A wire with eight sharp bends

A hard-walled strip of width 1 has mitred corners. Its centre line comes from infinity, turns 135° left at A, runs 3.5, turns 150° right at B, runs 2.5, turns 75° left at C, runs 1, turns 75° right at D, runs 2, turns 30° left at E, runs 1, turns 90° left at F, runs 3, turns 150° right at G, runs 3, turns 30° left at H, and goes on for ever. Bound the eigenvalues λₙ of −∇² below the continuum's edge π².

Bounds are rounded outwards (lower ones down, upper ones up), and the sector's radius is rounded down. Gaps and binding energies come from the printed numbers.

A 30° sector of radius 3.863 fits into the outer corner at B, out to the inner corner. The first zero of J₆ is below 9.937, so λ₁ ≤ (9.937/3.863)² ≤ 6.618, which is already below the edge.

Let the two leads start 1/4 beyond the first and last inner corners. Cut each lead off. A hard wall at the cut raises the levels. A Robin wall with the coefficient κ = √(t − ε), where t is that lead's threshold, can only lower any level that lies below the energy ε. With ε at the edge, finite elements (Lehmann–Goerisch from below, Ritz from above) bracket the count:

lead kept, in widths | Robin levels ≥ | hard levels ≤ | count | time
0 | 5.750, 5.820, 6.762, 9.094, 9.376, 10.03 | 5.776, 5.824, 7.447, 9.095, 9.378, 10.54 | 5 | 1.1 s
1/2 | 5.763, 5.821, 6.999, 9.094, 9.376, 9.997 | 5.767, 5.823, 7.126, 9.095, 9.378, 10.44 | 5 | 1.2 s
3/2 | 5.764, 5.821, 7.056, 9.094, 9.376, 9.950 | 5.766, 5.823, 7.064, 9.095, 9.378, 10.25 | 5 | 1.0 s

Putting ε at each level gives the lower bounds below, and trial tails that decay at the rate κ give the upper ones. Binding is the edge minus the upper bound.

n | κ | lower | upper | binding/edge | gap/binding
1 | 2.025 | 5.76486 | 5.76519 | 41.6% | 0.0080%
2 | 2.011 | 5.82195 | 5.82208 | 41.0% | 0.0032%
3 | 1.675 | 7.0596 | 7.0609 | 28.5% | 0.046%
4 | 0.8801 | 9.09446 | 9.09474 | 7.85% | 0.036%
5 | 0.7013 | 9.37704 | 9.37756 | 4.99% | 0.11%

So exactly five levels lie below the edge. By the same method, a lone bend has its lowest level in [9.8597, 9.8599] at 30°, [9.5159, 9.5166] at 75°, [9.1690, 9.1702] at 90°, [6.9769, 6.9784] at 135° and [5.8233, 5.8309] at 150°. So by the upper bounds λ₁ binds 1.02 times as strongly as the sharpest bend alone. The table gives the trial probabilities (uncertified).

n | AB | BC | CD | DE | EF | FG | GH | both ends
1 | 50.5% | 47.2% | 0.6% | <0.1% | <0.1% | <0.1% | <0.1% | 1.7%
2 | <0.1% | <0.1% | <0.1% | <0.1% | 0.2% | 50.1% | 49.7% | <0.1%
3 | 46.9% | 3.9% | 0.1% | <0.1% | <0.1% | <0.1% | <0.1% | 49.1%
4 | 1.6% | 8.0% | 17.6% | 28.6% | 22.6% | 20.1% | 1.5% | <0.1%
5 | 3.3% | 15.3% | 24.2% | 12.7% | 18.4% | 23.7% | 2.4% | <0.1%